Magnetization steps of spins 1 on a ring of 6

All 6 sites have spin s = 1. H = Σ J Sᵢ·Sⱼ over 6 bonds:
J = 1 on 1–2, 1–6, 2–3, 3–4, 4–5, 5–6
Bound the lowest energy E(S) of each total spin. With M the total Sᶻ, which M are provably the ground state's in H − hM?

Bounds on E(S) are rounded outwards (lower ones down, upper ones up). Gaps, steps and percentages come from the printed numbers.

The polarized state has E(6) = 6×1 = 6. A magnon Σ uᵢS⁻ᵢ lowers this by ε if εuᵢ = Σⱼ J sⱼ(uᵢ − uⱼ). Here Σⱼ J sⱼ is 2 on every site, which leads to ε(ε − 1)²(ε − 3)²(ε − 4) = 0. The largest ε is 4. With each spin split into 2s spins 1/2, magnons are bosons whose hard cores and SᶻSᶻ repulsion (J > 0) only raise the energy, so E(6 − k) ≥ 6 − 4k, and ε is the saturation field. A mode with this ε has u = 1 on {1,3,5} and −1 on {2,4,6}.

For S = 2, split H − 2M into solvable pieces, whose minima add up to a lower bound. S(A) sums the spins on the sites A, and a ⊗ b → c gives the sizes of two spins and of their sum. M′ is a piece's own M:
  S₁·S₂ − M′ is least at 1 ⊗ 1 → 0: −2 − 1×0 = −2; likewise S₁·S₆, S₂·S₃, S₃·S₄, S₄·S₅ and S₅·S₆
The pieces' fields total 2×1 = 2 on every site. The sum is −6×2 = −12, so at M = S, E(S) ≥ −12 + 2S.

A moment bound minimizes ⟨H⟩ requiring only ⟨O†O⟩ ≥ 0 for spin polynomials O of a given degree (at degree 3, scalars and vectors on connected sites), and that S² acts as S(S+1) in the moments used. From degree 2 it also uses two facts about a sector's lowest state: ⟨[H, Sᵢ·Sⱼ×Sₖ]⟩ = 0, and ⟨[O, [H, O]]⟩ ≥ 0 for O = Σ c Sᵢ·Sⱼ. At S = 2 the sizes are 3 (<0.1 s), 20 (<0.1 s) and 46 (<0.1 s) moments. Certified bounds on E(S), with the pieces retuned for each S:
S | multiplets | magnons ≥ | pieces ≥ | degree 1 ≥ | degree 2 ≥ | degree 3 ≥ | trial ≤
5 | 5 | 2.000 | 2.000 | −2.001 | 1.834 | 1.999 | 2.000
4 | 15 | −2.000 | −2.000 | −5.334 | −1.650 | −1.515 | −1.489
3 | 29 | −6.000 | −6.000 | −8.001 | −4.451 | −4.347 | −4.298
2 | 40 | −10.000 | −8.000 | −10.001 | −6.565 | −6.495 | −6.461
1 | 36 | −14.000 | −9.000 | −11.334 | −7.973 | −7.924 | −7.896
0 | 15 | −18.000 | −9.000 | −12.001 | −8.654 | −8.621 | −8.617

Relative to the spectrum's width, about 6 + 8.617 = 14.617, the worst gaps to the trial energies are 64% for magnons (at S = 0), 12% for pieces (at S = 3), 27% for degree 1 (at S = 5), 1.1% for degree 2 (at S = 5) and 0.34% for degree 3 (at S = 3).

M = S is lowest wherever its trial energy − hS is below the lower bound − hS′ of every other spin S′. That proves these steps below saturation:
  M = 0 between h = 0 and −7.924 + 8.617 = 0.693
  M = 1 between h = −7.896 + 8.621 = 0.725 and −6.495 + 7.896 = 1.401
  M = 2 between h = −6.461 + 7.924 = 1.463 and −4.347 + 6.461 = 2.114
  M = 3 between h = −4.298 + 6.495 = 2.197 and −1.515 + 4.298 = 2.783
  M = 4 between h = −1.489 + 4.347 = 2.858 and 2 + 1.489 = 3.489
  M = 5 between h = 2 + 1.515 = 3.515 and 6 − 2 = 4
The widest of these, at M = 0, spans 17% of the saturation field. The graph is bipartite, so Lieb–Mattis gives S = 0 at h = 0 without any numerics.